Choosing N-representability conditions beyond P, Q and G: 8 electrons in 7 orbitals of formic anhydride with its C4–O5 bond stretched to 2.95 Å

Formic anhydride (C₂H₂O₃, SMILES O=COC=O, with its heavy atoms numbered from the left), with its C4–O5 bond stretched from 1.18 to 2.95 Å. It lies in the xy plane. Bond lengths in Å: O3–C4 1.36. We keep 8 electrons in 7 localized RHF/6-31G orbitals, and freeze the other 30. Filled in the mean field: 1 = σ(O3–C4), 2 = sp(C4), 3 = pz(O5), 4 = p(O5). Empty: 5 = pz(C4), 6 = p′(O5), 7 = σ*(O3–C4).

H = Σ h_pq E_pq + ½ Σ (pq|rs)(E_pq E_rs − δ_qr E_ps), where E_pq = a_p†a_q + b_p†b_q, and a and b annihilate up and down electrons. Our bounds are for this finite model, defined by these rounded integrals, with h_pq = h_qp, (pq|rs) = (qp|rs) = (rs|pq) and all others zero. Repulsion integrals under 2 were replaced by their mean field. All energies are in millihartree.
h11 = −3391, h22 = −2821, h33 = −3460, h44 = −3460, h55 = −2523, h66 = −3483, h77 = −2266, h12 = −137, h14 = −1, h16 = 21, h17 = 97, h24 = −2, h26 = −69, h27 = 68, h35 = 15, h47 = 10, h67 = −4
(11|11) = 850, (11|22) = 413, (11|33) = 149, (11|44) = 149, (11|55) = 491, (11|66) = 159, (11|77) = 696, (22|22) = 659, (22|33) = 214, (22|44) = 214, (22|55) = 530, (22|66) = 234, (22|77) = 487, (33|33) = 800, (33|44) = 721, (33|55) = 171, (33|66) = 716, (33|77) = 161, (44|44) = 801, (44|55) = 171, (44|66) = 716, (44|77) = 162, (55|55) = 582, (55|66) = 184, (55|77) = 531, (66|66) = 790, (66|77) = 174, (77|77) = 663
(12|12) = 14, (15|15) = 17, (17|17) = 172, (25|25) = 72, (26|26) = 14, (27|27) = 46, (34|34) = 40, (36|36) = 40, (46|46) = 40, (57|57) = 35
(11|12) = 6, (11|14) = 2, (11|16) = 11, (11|17) = 119, (11|26) = −35, (11|27) = −64, (11|35) = 3, (11|47) = 2, (11|67) = 7, (22|12) = 13, (22|17) = −92, (22|26) = −56, (22|27) = 13, (22|35) = 3, (22|47) = 2, (22|67) = −2, (33|16) = −8, (33|17) = −13, (33|26) = 50, (33|27) = 7, (33|35) = −10, (33|47) = −6, (33|67) = −3, (44|16) = −8, (44|17) = −13, (44|26) = 50, (44|27) = 7, (44|35) = −9, (44|47) = −7, (44|67) = −3, (55|12) = 11, (55|16) = 4, (55|17) = −66, (55|26) = −47, (55|27) = −9, (55|35) = 4, (55|47) = 2, (55|67) = −2, (66|16) = −9, (66|17) = −16, (66|26) = 55, (66|27) = 8, (66|35) = −8, (66|47) = −6, (66|67) = −4, (77|12) = 6, (77|16) = 9, (77|17) = 25, (77|26) = −43, (77|27) = −35, (77|35) = 3, (77|47) = 2, (77|67) = 2
(12|16) = −2, (12|17) = −19, (12|26) = −2, (12|27) = −20, (12|67) = 3, (15|25) = 15, (15|57) = −16, (16|17) = 4, (16|27) = 2, (17|26) = 11, (17|27) = −14, (17|67) = 4, (23|36) = 4, (24|46) = 4, (25|56) = −9, (25|57) = −21, (27|67) = −6, (56|57) = 2

How cheaply can we bound the energy E of the lowest singlet to within 0.4? The variational 2-RDM (two-electron reduced density matrix) lower bound, or bootstrap, is a semidefinite program. Its unknowns are the one- and two-body moments (expectation values), and it minimizes ⟨H⟩ under conditions that the true state meets. The moments that it finds, the minimizer, need not be those of any state. They can be taken real, and averaged over spin rotations and the changes of orbitals' signs that leave H unchanged. We start with the sum rules ⟨N⟩ = 8, ⟨E_pq N⟩ = 8⟨E_pq⟩ and ⟨S²⟩ = 0, and with ⟨O†O⟩ ≥ 0 for every O that removes two electrons (the P condition), adds two (Q) or moves one (G). At each step we try further conditions, going on to larger ones, up to a limit, if none gains much. We shortlist them by their results, and from that list keep the cheapest that meets the target, or else the cheapest that gains at least half as much as the best.

For orbital 1, say, α1 = a1†a1, β1 = b1†b1, α1′ = 1 − α1, n1 = E11, m1 = 2 − n1, q1 = n1 − 1, S1 is its spin, and z1, s1 and d1 project on zero, single and double occupation. A configuration lists the number of electrons in each orbital. The upper bound comes from a trial state, here the lowest singlet eigenvector, at −15903.391. Its main configurations, with their weights rounded down, are 2121110 91.8%, 2221100 4.8%, 1221110 2.2%, 0121112 0.50%, 2021120 0.26%, 1121111 0.18%. Numbers are computed in floating point unless they are called proved. Proved bounds are rounded outwards. Unproved energies and gains can be off by 1 in their last digit, as we round them so that they add up. Working uses the printed numbers, an expectation value given without working uses the unrounded moments, and a 0 may be a small number rounded.

Step 1. P, Q and G give −15911.152, which leaves a gap of 7.761. We show a few of the moments, rounded, in units of 10⁻⁴. We mostly pick ones that differ a lot from the trial state's, or that a test below depends on.
moment | meaning | trial state | minimizer
d7 | σ*(O3–C4) doubly occupied | 54 | 89
m3 | holes in pz(O5) | 1 | 6681
q5 | excess electrons in pz(C4) | 0 | −1307
s4 | p(O5) singly occupied | 9999 | 3387
m1q5 | holes in σ(O3–C4) times excess electrons in pz(C4) | 0 | 135
S2·S7 | spin correlation of sp(C4) and σ*(O3–C4) | 4 | 28
E62 | an electron from sp(C4) to p′(O5) | 1985 | 2527
Against the trial state, the minimizer changes the terms of H that move no electrons by +12.03. Among the others, it saves most on moving an electron from sp(C4) to p′(O5) (−5.13), then a pair from σ(O3–C4) to σ*(O3–C4) (−4.15), then a pair from pz(O5) to p′(O5) (−3.50).

Erdahl's T1 condition is ⟨O†O + OO†⟩ ≥ 0 for any sum O of products of three annihilators. The three-body terms cancel. T2 is like T1, but for products of a creator followed by two annihilators. The negative eigenvalues of the whole T1 matrix, over spin orbitals, add up to −8130 in those units, with most weight on products of the orbitals 255 (15%), 225 (12%), 256 (10%) and 226 (7%). Those of T2 add up to −49748, led by 6†25 (7%), 3†25 (6%), 2†36 (5%) and 3†26 (4%).

To find the numbered tests, we scan thousands of simple inequalities at the minimizer, and pick a few that it breaks, favouring short ones with a large estimated gain. For contrast, we sometimes add one that it meets.

(1) W = S4·S7 − 3 S2·S7 vanishes unless σ*(O3–C4) has an unpaired electron. If only orbital 4 has one too, W ≥ −¾, and if only 2 has, W ≥ −¾. If both have, W is −½ in the quartet and ½ ± ½√13 in the doublets. So, rounding down, W ≥ −(11/8) s7.
⟨(11/8) s7 + S4·S7 − 3 S2·S7⟩ = (11/8)(21) + (−40) − 3(28) ≈ −95, which is impossible. The trial state gives 11.5.

(2) X = m1 − q5 − n7, or 3 less the electrons in σ(O3–C4), pz(C4) and σ*(O3–C4), takes integer values, so X² ≥ X.
⟨X⟩ = ⟨m1 − q5 − n7⟩ = 377 − (−1307) − 198 = 1486
⟨X²⟩ = ⟨1 + m1 + n7 + 2 z1 − s5 + 2 d7 − 2 m1q5 − 2 m1n7 + 2 q5n7⟩ = 10000 + 377 + 198 + 2(87) − 8635 + 2(89) − 2(135) − 2(343) + 2(−48) = 1240
⟨½X(X − 1)⟩ = ½(1240) − ½(1486) = −123, which is impossible. The trial state gives 2.7.

T2′ extends T2 by letting each of its two squares add its own single annihilators, on any of the same orbitals, to O. Braces limit O to some orbitals. Three sets in braces give the orbitals for each of O's three factors. Doublet or quartet limits O to that spin. We can ask that a few orbitals have a positive reduced density matrix, with only the electron numbers and spins that the other orbitals can complete. Its higher moments are new unknowns, shared with any other condition on those orbitals.
A condition's cost is its number of Lagrange multipliers: one for an equation or inequality, and r(r + 1)/2 for each spin block with r rows, which makes 3724 for P, Q and G. Its least eigenvalue is that of its matrix at the current minimizer, in the moments' units, with a row for each distinct product of operators. Its gain is the rise in the bound when we add it and solve again. A density matrix has a row for each allowed state. Higher moments are chosen to make the least eigenvalue as large as possible, even where kept conditions share them.
To search for good orbitals for a type of condition, we estimate the gains of many choices, solve with up to three of the most promising, and list the best. Other candidates may just take the orbitals of a numbered test. In all we solve with 18 conditions, and list 8.
condition | cost | least eigenvalue | gain
(2) for every choice of orbitals | 35 | – | 1.083
T1 on {1,5,7} | 37 | −49 | 0.672
quartet T2 on {2,3}†{2,5,6}{3,5,6} | 78 | −526 | 0.433
T2′ on {2,7} | 81 | −33 | 0.167
density matrix of {1,5,7} | 105 | −3.9 | 1.772
(1) for every choice of orbitals | 210 | – | 0.302
T2 on {2,5,6}†{2,5}{3,5} | 276 | −751 | 1.666
quartet T2 on {2,3,5,6} | 300 | −690 | 0.777
We keep (2) for every choice of orbitals, and the gap falls to 6.678.

Step 2.
moment | meaning | trial state | minimizer
d7 | σ*(O3–C4) doubly occupied | 54 | 85
s4 | p(O5) singly occupied | 9999 | 3111
S5·S7 | spin correlation of pz(C4) and σ*(O3–C4) | 5 | 35
E52² | a pair from sp(C4) to pz(C4) | 0 | −598
E23E56 | electrons from pz(O5) to sp(C4) and from p′(O5) to pz(C4) | 18 | 4529

The negative eigenvalues of T1 add up to −7856, led by 255 (16%), 225 (12%), 256 (10%) and 366 (9%). Those of T2 add up to −49426, led by 6†25 (7%), 3†25 (6%), 2†36 (6%) and 5†36 (3%).

(3) The spin of σ*(O3–C4) can't pair fully with pz(O5), p(O5) and p′(O5) at once. They have spin j ≤ 3/2, and its product with a spin ½ is at least −(j + 1)/2. So S7·(S3 + S4 + S6) ≥ −(5/4) s7.
⟨(5/4) s7 + S3·S7 + S4·S7 + S6·S7⟩ = (5/4)(15) + (−10) + (−38) + (−22) ≈ −51, which is impossible. The trial state gives 8.9. Mixing in 51/59.9 ≈ 85% of the trial state would repair it, so alone it can close at most that much of the gap.

(4) This tests the amplitude for moving two electrons from pz(O5) and p′(O5) to sp(C4) and pz(C4) with the T2 operators u = E65a5, v = E23a5 and w = E25a5, writing (u,v) for ⟨u†v + vu†⟩.
(u,u) = ⟨½ − ½ s5 − ½ q5q6⟩ = 5000 − ½(8586) − ½(1000) = 207
(v,v) = ⟨½ − ½ q2 + ½ q5 + ½ q2m3 − ½ q2q5 − ½ m3q5 − 2 S2·S3⟩ = 5000 − ½(1792) + ½(−1304) + ½(−246) − ½(−1425) − ½(517) − 2(−2560) = 8903
(w,w) = ⟨½ − ½ s5 − ½ q2q5⟩ = 5000 − ½(8586) − ½(−1425) = 1419.5
(u,v) = ⟨½ E23E56⟩ = ½(4529) = 2264.5
(u,w) = ⟨−½ E62q5⟩ = −½(−1122) = 561
(v,w) = ⟨½ E53n5 + ½ E23E52⟩ = ½(−272) + ½(−763) = −517.5
For O = 4u − v − w, (O,O) = 16(207) + 8903 + 1419.5 − 8(2264.5) − 8(561) + 2(−517.5) = −10004.5, which is impossible. The trial state gives 4572. So alone it can close at most 10004.5/14576.5 ≈ 69% of the gap.

(5) The spin of pz(C4) can couple to σ*(O3–C4) only while that holds one electron, and S5·S7 is −¾ in a singlet and ¼ in a triplet. So S5·S7 ≤ ¼ s7.
⟨¼ s7 − S5·S7⟩ = ¼(15) − 35 ≈ −31, which is impossible. The trial state gives 1.6.

We solve with 16 conditions, and list 10.
condition | cost | least eigenvalue | gain
(3) alone | 1 | – | 0.391
(4) alone | 1 | – | 0.396
(4) with any coefficients | 6 | −573 | 0.448
density matrix of {5,7} | 15 | −16 | 0.329
density matrix of {1,5,7} | 105 | −4.5 | 0.919
T1 on {5}{1,5,7}{2,6,7} | 120 | −225 | 2.140
T1 on {1,2,5,7} | 220 | −63 | 2.515
quartet T2 on {1,2,3,5}†{2,5,6}{3,5,6} | 300 | −635 | 0.521
T2′ on {2,6}†{2,6}{3,5} | 336 | −883 | 1.662
T2 on {2,4,6}†{2,6}{3,5} | 378 | −765 | 1.661
We keep T1 on {5}{1,5,7}{2,6,7}, and the gap falls to 4.538.

Step 3.
moment | meaning | trial state | minimizer
m3 | holes in pz(O5) | 1 | 6889
q5 | excess electrons in pz(C4) | 0 | −745
s4 | p(O5) singly occupied | 9999 | 3471
E53 | an electron from pz(O5) to pz(C4) | −22 | 1162
E23E56 | electrons from pz(O5) to sp(C4) and from p′(O5) to pz(C4) | 18 | 4882

The negative eigenvalues of T1 add up to −6586, led by 255 (15%), 225 (14%), 366 (11%) and 355 (8%). Those of T2 add up to −43384, led by 6†25 (7%), 2†36 (7%), 3†25 (6%) and 5†36 (3%).

(6) This tests the amplitude for moving two electrons from pz(O5) and p′(O5) to sp(C4) and pz(C4) with the T2 operators u = E32a2, v = E56a6, w = E36a6 and x = E56a2.
(u,u) = ⟨½ − ½ q2 − ½ s2 + ½ q2m3⟩ = 36
(v,v) = ⟨½ − ½ s6 − ½ q5q6⟩ = 712
(w,w) = ⟨½ − ½ q6 − ½ s6 + ½ m3q6⟩ = 1318
(x,x) = ⟨½ − ½ q2q5 + ½ q2q6 − ½ q5q6 − 2 S5·S6⟩ = 11718
(u,v) = 0
(u,w) = ⟨½ E62²⟩ = −211
(u,x) = ⟨½ E23E56⟩ = 2441
(v,w) = ⟨−½ E53q6⟩ = 545
(v,x) = ⟨−½ E62 + ½ E62n6 − ½ E62q5 − ½ E52E65⟩ = −1567
(w,x) = ⟨−½ E52E63 − ½ E62E53⟩ = −119
For O = 5u − 2v + w − x, (O,O) = 25(36) + 4(712) + 1318 + 11718 − 20(0) + 10(−211) − 10(2441) − 4(545) + 4(−1567) − 2(−119) = −17946, which is impossible. The trial state gives 8784.

(7) An odd number of electrons in pz(O5) and σ*(O3–C4) leaves a net spin. With Y = m3 − 2 q5 + n7 − 1 and T = S3 + S7, Y + 2Tz is odd, so its square is at least 1, and averaging over rotations gives 3Y² + 4T² ≥ 3.
⟨Y²⟩ = ⟨5 − m3 + 4 q5 − n7 + 2 z3 − 4 s5 + 2 d7 − 4 m3q5 + 2 m3n7 − 4 q5n7⟩ = 50000 − 6889 + 4(−745) − 157 + 2(212) − 4(9223) + 2(72) − 4(430) + 2(52) − 4(26) = 1930
⟨T²⟩ = ⟨¾ s3 + ¾ s7 + 2 S3·S7⟩ = ¾(6466) + ¾(13) + 2(−5) ≈ 4849
⟨3Y² + 4T² − 3⟩ = 3(1930) + 4(4849) − 30000 = −4814, which is impossible. The trial state gives 2.6.

We solve with 17 conditions, and list 9.
condition | cost | least eigenvalue | gain
(7) alone | 1 | – | 0.038
T2 on {3,5}†{2,6}{2,6} | 39 | −735 | 0.457
quartet T2 on {2,6}†{2,5,6}{3,5,6} | 78 | −652 | 0.618
T2′ on {2,7} | 81 | −26 | 0.116
density matrix of {3,5,7} | 105 | −15 | 0.122
T1 on {1,2,5,7} | 220 | −33 | 0.595
T1 on {2,3,5,6} | 220 | −647 | 1.586
quartet T2 on {2,3,5,6} | 300 | −785 | 0.766
T2′ on {2,6}†{2,6}{3,5} | 336 | −832 | 1.209
We keep T1 on {2,3,5,6}, and the gap falls to 2.952.

Step 4.
moment | meaning | trial state | minimizer
s4 | p(O5) singly occupied | 9999 | 5429
m3q4 | holes in pz(O5) times excess electrons in p(O5) | 0 | 4322
q4q5 | excess electrons in p(O5) times excess electrons in pz(C4) | 0 | −353
S3·S5 | spin correlation of pz(O5) and pz(C4) | 0 | −2709
E62 | an electron from sp(C4) to p′(O5) | 1985 | 2211
Against the trial state, the minimizer changes the terms of H that move no electrons by +9.11. Among the others, it saves most on moving an electron from sp(C4) to p′(O5) (−4.37), then a pair from p(O5) to p′(O5) (−1.84), then a pair from σ(O3–C4) to σ*(O3–C4) (−1.50).

The negative eigenvalues of T1 add up to −3165, led by 256 (15%), 266 (9%), 235 (8%) and 147 (6%). Those of T2 add up to −16236, led by 6†25 (5%), 2†26 (4%), 5†26 (4%) and 2†25 (4%).

(8) X = m3 − q4 − q5, or 4 less the electrons in pz(O5), p(O5) and pz(C4), takes integer values, so X² ≥ X.
⟨X⟩ = ⟨m3 − q4 − q5⟩ = 4365 − 4305 − (−453) = 513
⟨X²⟩ = ⟨2 + m3 + 2 z3 − s4 − s5 − 2 m3q4 − 2 m3q5 + 2 q4q5⟩ = 20000 + 4365 + 2(69) − 5429 − 9531 − 2(4322) − 2(−39) + 2(−353) = 271
⟨½X(X − 1)⟩ = ½(271) − ½(513) = −121, which is impossible. The trial state gives 0.9.

We solve with 21 conditions, and list 10.
condition | cost | least eigenvalue | gain
(8) alone | 1 | – | 0.073
(8) for every choice of orbitals | 35 | – | 0.073
T2 on {1,5,7}†{7}{1,2} | 99 | −27 | 0.266
T1 on {1,7}{2,7}{1,2,6} | 130 | −29 | 0.674
quartet T2 on {1,2,5,7} | 300 | −8.5 | 0.213
quartet T2 on {1,2,4,7}†{1,6,7}{4,6,7} | 300 | −28 | 0.195
T2′ on {1,2,7}†{1,2}{2,7} | 423 | −31 | 0.442
T2′ on {1,2,7} | 606 | −31 | 0.569
T2 on {1,2,7}†{1,2}{2,6,7} | 681 | −32 | 0.601
T1 on {1,2,5,6,7} | 875 | −68 | 1.086
We keep T1 on {1,7}{2,7}{1,2,6}, and the gap falls to 2.278.

Step 5.
moment | meaning | trial state | minimizer
q5 | excess electrons in pz(C4) | 0 | −334
s4 | p(O5) singly occupied | 9999 | 5308
q5n7 | excess electrons in pz(C4) times electrons in σ*(O3–C4) | 0 | 32
S3·S5 | spin correlation of pz(O5) and pz(C4) | 0 | −2820
E62 | an electron from sp(C4) to p′(O5) | 1985 | 2207

The negative eigenvalues of T1 add up to −3794, led by 256 (18%), 245 (10%), 266 (10%) and 226 (5%). Those of T2 add up to −20165, led by 2†25 (5%), 5†26 (4%), 2†26 (4%) and 6†25 (4%).

(9) Let T = S1 + S6 + S7, the spin of σ(O3–C4), p′(O5) and σ*(O3–C4), and X = s6 − s1 − s7. If just 6 is singly occupied, X = 1 and a spin is left over, so T² ≥ ¾. Otherwise X ≤ 0. So T² ≥ ¾X.
⟨T² − ¾X⟩ = ⟨(3/2) s1 + (3/2) s7 + 2 S1·S6 + 2 S1·S7 + 2 S6·S7⟩ = (3/2)(245) + (3/2)(21) + 2(−167) + 2(−6) + 2(−13) = 27, so it holds. The trial state gives 145.

(10) An orbital that is empty or doubly occupied acts as a spin ½ (Anderson's pseudospin), which adding a pair flips. W = ¼[(n5 − 1)(n7 − 1) + (E57² + E75²)] is a product of the pseudospins of pz(C4) and σ*(O3–C4). It is ¼ or −¾ if neither is singly occupied, and otherwise 0. So W ≤ ¼(1 − s5).
⟨¼(1 − s5) − W⟩ = ⟨¼ + ¼ q5 − ¼ s5 − ¼ q5n7 − ½ E75²⟩ = 2500 + ¼(−334) − ¼(9653) − ¼(32) − ½(3) = −6.25, which is impossible. The trial state gives 0.1.

We solve with 25 conditions, and list 12.
condition | cost | least eigenvalue | gain
(10) alone | 1 | – | 0.017
density matrix of {5,7} | 15 | −3.0 | 0.017
T2′ on {5,7} | 81 | −9.3 | 0.012
quartet T2 on {2,4,6,7} | 300 | −72 | 0.067
T1 on {2,5}{1,2,3}{2,3,5,6} | 423 | −74 | 0.294
T1 on {1,2,5}{2,5,6}{3,5,7} | 861 | −75 | 0.364
T1 on {1,2,4,5,6} | 875 | −388 | 0.418
T1 on {1,2,5,6,7} | 875 | −68 | 0.412
density matrix of {1,2,5,6} | 902 | −2.8 | 0.858
T2 on {1,2,3,5,6}†{2,5}{1,2,5} | 940 | −104 | 0.202
T2′ on {1,2,3,5,6,7}†{1,5}{2,5} | 1656 | −112 | 0.230
T1 on {1,2,3,4,5,6} | 2695 | −411 | 0.722
We keep the density matrix of {1,2,5,6}, and the gap falls to 1.420.

Step 6.
moment | meaning | trial state | minimizer
s4 | p(O5) singly occupied | 9999 | 7229
S2·S3 | spin correlation of sp(C4) and pz(O5) | 0 | −778
S3·S5 | spin correlation of pz(O5) and pz(C4) | 0 | −1902
E62 | an electron from sp(C4) to p′(O5) | 1985 | 2088
E64² | a pair from p(O5) to p′(O5) | 0 | −212

The negative eigenvalues of T1 add up to −2921, led by 256 (22%), 245 (14%), 266 (9%) and 566 (6%). Those of T2 add up to −17348, led by 2†25 (5%), 2†26 (5%), 5†25 (4%) and 2†56 (4%).

(11) W = 8 S3·S5 + 5 S2·S3 vanishes unless pz(O5) has an unpaired electron. If only orbital 5 has one too, W ≥ −6, and if only 2 has, W ≥ −15/4. If both have, W is 13/4 in the quartet and −27/4 or ¼ in the doublets. So W ≥ −(27/4) s3.
⟨(27/4) s3 + 8 S3·S5 + 5 S2·S3⟩ = (27/4)(2707) + 8(−1902) + 5(−778) ≈ −834, which is impossible. The trial state gives 1.4.

We solve with 12 conditions, and list 8.
condition | cost | least eigenvalue | gain
(11) alone | 1 | – | 0.016
(11) for every choice of orbitals | 210 | – | 0.016
quartet T2 on {1,4,5,7}†{1,4,5,6,7}{2,4,5,6,7} | 1830 | −116 | 0.174
T2′ on {2,4,5,6}†{2,5,6}{2,4,5,6} | 2646 | −627 | 0.087
T1 on {1,2,4,5,6,7} | 2695 | −363 | 0.416
T1 on {1,2,3,4,5,6} | 2695 | −379 | 0.281
T2′ on {1,2,5,7} | 2928 | −5.3 | 0.177
all of T1 | 6958 | −380 | 0.673
We keep T1 on {1,2,4,5,6,7}, and the gap falls to 1.004.

Step 7.
moment | meaning | trial state | minimizer
m3 | holes in pz(O5) | 1 | 3256
S3·S5 | spin correlation of pz(O5) and pz(C4) | 0 | −2203
S3·S6 | spin correlation of pz(O5) and p′(O5) | 0 | 738
E62 | an electron from sp(C4) to p′(O5) | 1985 | 2061
E63² | a pair from pz(O5) to p′(O5) | −31 | −296
Against the trial state, the minimizer changes the terms of H that move no electrons by +3.83. Among the others, it saves most on moving an electron from sp(C4) to p′(O5) (−1.68), then a pair from pz(O5) to p′(O5) (−1.06), then an electron from pz(O5) to pz(C4) (−0.95).

The negative eigenvalues of T1 add up to −949, led by 235 (19%), 137 (14%), 256 (10%) and 355 (6%). Those of T2 add up to −6703, led by 3†35 (7%), 6†56 (5%), 2†26 (5%) and 3†25 (5%).

(12) This tests the spins and occupations of p(O5), pz(C4) and p′(O5) with the T2 operators u = b3†a3a5, v = b4†a4a5 and w = b6†a5a6.
(u,u) = ⟨α3β3′α5 + α3′β3α5′⟩ = ⟨½ m3 − z3 + ⅔ S3·S5⟩ = ½(3256) − 46 + ⅔(−2203) ≈ 113
(v,v) = ⟨α4β4′α5 + α4′β4α5′⟩ = ⟨½ s4 + ⅔ S4·S5⟩ = ½(6782) + ⅔(−2994) = 1395
(w,w) = ⟨α5α6β6′ + α5′α6′β6⟩ = ⟨½ s6 + ⅔ S5·S6⟩ = ½(9358) + ⅔(−4564) ≈ 1636
(u,v) = ⟨−a3†b4†b3a4⟩ = ⟨⅔ S3·S4⟩ = ⅔(3) = 2
(u,w) = ⟨a3†b6†b3a6⟩ = ⟨−⅔ S3·S6⟩ = −⅔(738) = −492
(v,w) = ⟨a4†b6†b4a6⟩ = ⟨−⅔ S4·S6⟩ = −⅔(1589) ≈ −1059
For O = 2u + v + w, (O,O) = 4(113) + 1395 + 1636 + 4(2) + 4(−492) + 2(−1059) = −595, which is impossible. The trial state gives 5.9.

condition | cost | least eigenvalue | gain
(12) alone | 1 | – | 0.026
(12) with any coefficients | 6 | −123 | 0.036
density matrices of {1,2,6,7} and {2,3,5,6} | 1804 | −4.9 | 0.685
T2′ on {1,2,3,4,5,6}†{2,5,6}{3,5,6} | 5322 | −167 | 0.089
all of T1 | 6958 | −125 | 0.257
T2′ on {2,3,4,5,6,7}†{3,5}{2,3,4,5,6,7} | 10263 | −174 | 0.118
T2′ on {1,2,3,5,6} | 10455 | −200 | 0.247
T2′ on {2,3,4,6,7}†{2,3,4,5}{3,5,6,7} | 13773 | −175 | 0.178
We keep the density matrices of {1,2,6,7} and {2,3,5,6}, and the gap falls to 0.319.

These seven additions cost 5906, and meet the target. Leaving out each addition in turn would lose 0.004, 0.000, 0.000, 0.000, 0.242, 0.489 and 0.685. So T1 on {2,3,5,6}, the costliest that the target can spare, could now be dropped, which would save 220 and leave a gap of 0.319. For comparison, P, Q and G would leave 1.054 with all of T1 at a cost of 6958, or 0.249 with all of T2′ at a cost of 74781.

For the conditions that we kept, the Lagrange multipliers write H as a constant plus terms with nonnegative expectation values (a sum-of-squares certificate, too long to print). Rounding them and the trial state, checking in exact arithmetic and rounding the result outwards proves −15903.711 ≤ E ≤ −15903.391.
Evaluating the certificate in the trial state shows where the remaining gap is, rounded so as to add up: 0.002 in P, 0.044 in Q, 0.112 in G, 0.013 in (2) for every choice of orbitals, 0.015 in the density matrix of {1,2,5,6}, 0.084 in T1 on {1,2,4,5,6,7} and 0.049 in the density matrices of {1,2,6,7} and {2,3,5,6}. The other conditions have under 0.001 each.